A Delsarte–Yudin test of the axes through a cyclic code of length 10 and dimension 5 over GF(3) as a ground state of −ln r on ℝP¹⁹

N = 243 undirected axes in ℝ²⁰ act as classical particles. Two at an angle θ have the distance r = sin θ. The energy E sums −ln r over all 29403 pairs, and E₀ is its minimum. The candidate is the axes through the sequences of length 10 over GF(3) that obey the linear recurrence with characteristic polynomial z⁵ + 2z⁴ + 2z³ + 2z² + 2z + 1, with each symbol replaced by a vertex of an equilateral triangle centred at 0 and the whole vector normalized.

Bounds are rounded outwards (lower ones down, upper ones up). Unlike other decimals, differences from a bound (also as percentages) use its printed value.

Words that differ in w places have the inner product 1 − (3/20)w. The code is linear, and listing it gives each word's partners as 20 at w = 4, 20 at w = 5, 80 at w = 6, 40 at w = 7, 70 at w = 8, 12 at w = 10. For axes these inner products are squared.

With t = cos²θ, a pair has f(t) = −½ ln(1 − t). The zonal polynomials of ℝP¹⁹ are P₁ = (20t − 1)/19, P₂ = (176t² − 44t + 1)/133, P₃ = (5824t³ − 3120t² + 360t − 5)/3059, … Decimals are calculated from unrounded values, and then rounded.
t | partners n | f | P₁ | P₂ | P₃
1/400 | 40 | 0.0012516 | −1/20 | 67/10000 | −0.0013467
1/100 | 80 | 0.0050252 | −4/95 | 19/4375 | −0.00055776
1/25 | 70 | 0.020411 | −1/95 | −299/83125 | 0.0015628
1/16 | 20 | 0.032269 | 1/76 | −17/2128 | 431/195776
4/25 | 20 | 0.087177 | 11/95 | −137/11875 | −7627/6828125
1/4 | 12 | 0.14384 | 4/19 | 1/133 | −1/161
So E/N = ½ Σ n f = 2.9979. The candidate's structure factors S_k = 1 + Σ n P_k are S₁ = 0, S₂ = 70713/66500, S₃ = 0.95807, so it's a 1-design. Any configuration's S_k are sums of squares, and for h = Σ c_k P_k,
2E/N = 243c₀ − h(1) + Σ n (f − h) + Σ_(k≥1) c_k S_k.
A bound needs h ≤ f and c₁, c₂, … ≥ 0.

In an ideal 2-design, the 242 partners would have Σt = 223/20, Σt² = 289/440. Radau quadrature puts them at 0 and the root of 4906t − 289, that is at 0, 0.0589, with weights 52.72, 189.28. Let h touch f nearby. The divided differences of f at 0, 1/10, 1/10 are
order 0: 0, 0.05268, 0.05268
order 1: 0.5268, 0.55556
order 2: 0.28753
Newton's products expand as
t = 1/20 + (19/20) P₁
t(t − 1/10) = 1/550 + (57/400) P₁ + (133/176) P₂
So h = 0.026863 + 0.54144 P₁ + 0.21728 P₂. The slack f − h = t(t − 1/10)² f⁽³⁾(ξ)/6 is nonnegative, like every derivative of f. Hence E₀/N ≥ (243c₀ − h(1))/2 ≈ (243 × 0.026863 − 0.78558)/2, and
2.871 ≤ E₀/N ≤ 2.998.

These bounds differ by 0.127, which is 47% of the 0.270 saved over random positions. Of the slack, 0.1% comes from t = 1/400, 0.5% from t = 1/100, 0.8% from t = 1/25, 0.1% from t = 1/16, 1.0% from t = 4/25, 6.4% from t = 1/4 and 91.1% from S₂.

Lower degrees give 2.85 (degree 1, contacts at 0.046).